Quantum bond vibrations in a C₁₈H₁₂ skeleton with two five-membered rings and two six-membered rings

In a Su–Schrieffer–Heeger model without Coulomb terms, 18 π electrons in all, each of spin ½, move on 18 carbon atoms, bonded along 1–2–3–4–5–6–7–3, 1–18–4, 5–11–10–9–8–6, 8–12–13–14–15–16–17–12. The one-electron matrix h has −t on each of the 21 bonds, and each t is the coordinate of its own untruncated oscillator, with the potential (t − 1)²/κ and the quantum ω. In units of an unstrained bond's hopping, κ = 0.4 and ω = 0.05. Enclose the ground energy E, counted from the free oscillators' zero-point energy.

Bounds are rounded outwards (lower ones down, upper ones up), and both terms of a bond's energy are rounded so as to lower it. The tables' gaps come from the printed numbers.

At t = 1, det(x + h) = (x − 1)²(x + 1)(x¹⁵ + x¹⁴ − 19x¹³ − 19x¹² + 141x¹¹ + 137x¹⁰ − 523x⁹ − 475x⁸ + 1032x⁷ + 824x⁶ − 1066x⁵ − 664x⁴ + 525x³ + 185x² − 98x − 4). The occupied Hückel levels are −2.526, −2.170, −1.835, −1.392, −1.294, −1.000, −1.000, −0.688, −0.452, which before rounding give −24.716. A Lewis structure that doubles 1–2, 3–7, 4–18, 5–11, 6–8, 9–10, 12–17, 13–14, 15–16, at t = 1.4, gives E ≤ −9·2.4 = −21.6.

At any geometry the electrons' energy is at least −tr|X|, with X = h − μ, and tr|X| ≤ tr(A + XA⁻¹X)/2 for every matrix A > 0. That is quadratic in the t's, so H lies above a set of softened harmonic oscillators. For μ = 0 and a diagonal A, each atom adds −A/2. A bond gains −ct², with c the mean of 1/A on its two atoms, and its ground energy is −c/(1 − κc) + (ω/2)(√(1 − κc) − 1).
A = 1.9, as in McClelland's bound, gives E ≥ −18·0.95 − 21(0.6667 + 0.0028) = −31.1595. Better, take A = 1.8 on the twelve atoms with two bonds and 2.2 on the six atoms with three bonds:
eight bonds of type 2–2: c = 5/9, 1 − κc = 7/9, energy −0.7143 − 0.003
eight bonds of type 2–3: c = 50/99, 1 − κc = 79/99, energy −0.633 − 0.0027
five bonds of type 3–3: c = 5/11, 1 − κc = 9/11, energy −0.5556 − 0.0024
So E ≥ −(12·1.8 + 6·2.2)/2 − 8·0.7173 − 8·0.6357 − 5·0.558 = −31.014.

From above, relaxing the bonds to t = 1 + κp, with p the bond order, moves the levels to −3.07, −2.68, −2.31, −1.72, −1.60, −1.27, −1.24, −0.85, −0.63, at an elastic cost of 3.020. From the unrounded levels, that determinant gives E ≤ −27.713, and mixing in states with one phonon and one electron–hole pair gives E ≤ −27.738 (40 ms). The unrounded levels' HOMO–LUMO gap goes from 0.491 to 0.726. The tables give upper minus lower bound relative to the upper bound's gain over Hückel, here 3.022. The choice A = |X|, with μ at the Fermi level, makes the inequality exact at one geometry. At the relaxed one its diagonal is 1.61, 1.52, 1.89, 1.82, 1.89, 1.90, 1.48, 1.89, 1.62, 1.67, 1.62, 1.96, 1.64, 1.70, 1.67, 1.70, 1.64, 1.53. The first two rows are worked above, and each later bound is a separate certificate with a full matrix A.
A | E ≥ | gap
a number | −31.1595 | 113%
by number of bonds | −31.014 | 108%
|X| with every t ≈ 1.24 | −27.878 | 4.6%
|X| at the relaxed geometry | −27.819 | 2.7%
optimized (80 ms) | −27.817 | 2.6%

At the relaxed geometry the comparison potential touches the true one and is convex, so for classical nuclei that geometry is the global minimum (to 10⁻⁶ in energy). The optimized A leaves frequencies of 0.62 to 0.90 times ω. Against the determinant it loses 0.104, 1.2% of that in the potential's minimum and 98.8% in zero-point energy, while the phonon admixture gains 0.025. Uncertified:
bonds | Hückel p | relaxed t | mean t in the lower bound
1–2 | 0.73 | 1.31 | 1.31
1–18 | 0.56 | 1.20 | 1.21
2–3 | 0.47 | 1.17 | 1.17
3–4 | 0.50 | 1.19 | 1.19
3–7 | 0.62 | 1.27 | 1.27
4–5 | 0.38 | 1.13 | 1.14
4–18 | 0.65 | 1.29 | 1.28
5–6 | 0.53 | 1.22 | 1.22
5–11 | 0.64 | 1.26 | 1.26
6–7 | 0.51 | 1.19 | 1.19
6–8 | 0.54 | 1.23 | 1.23
8–9 | 0.61 | 1.24 | 1.24
8–12 | 0.40 | 1.15 | 1.15
9–10 | 0.67 | 1.27 | 1.27
10–11 | 0.64 | 1.25 | 1.25
12–13, 12–17 | 0.61 | 1.25 | 1.25
13–14, 16–17 | 0.68 | 1.27 | 1.27
14–15, 15–16 | 0.66 | 1.26 | 1.26

one change | range of relaxed t | E ≥, relaxed A | E ≥, optimized A | E ≤ | gap
ω = 0.03 | as above | −27.777 | −27.776 | −27.728 | 1.6%
ω = 0.3 | as above | −28.343 | −28.299 | −27.842 | 15%
ω = 0.5 | as above | −28.761 | −28.658 | −27.908 | 23%
ω = 1 | as above | −29.809 | −29.486 | −28.038 | 44%
κ = 0.1 | 1.04 to 1.07 | −25.492 | −25.491 | −25.469 | 2.9%
κ = 0.2 | 1.07 to 1.15 | −26.267 | −26.266 | −26.223 | 2.9%
κ = 0.3 | 1.10 to 1.23 | −27.043 | −27.041 | −26.980 | 2.7%
κ = 1.2 | 1.32 to 2.06 | −34.093 | −34.087 | −33.910 | 1.9%
κ = 1.5 | 1.38 to 2.36 | unstable | −36.475 | −36.272 | 1.8%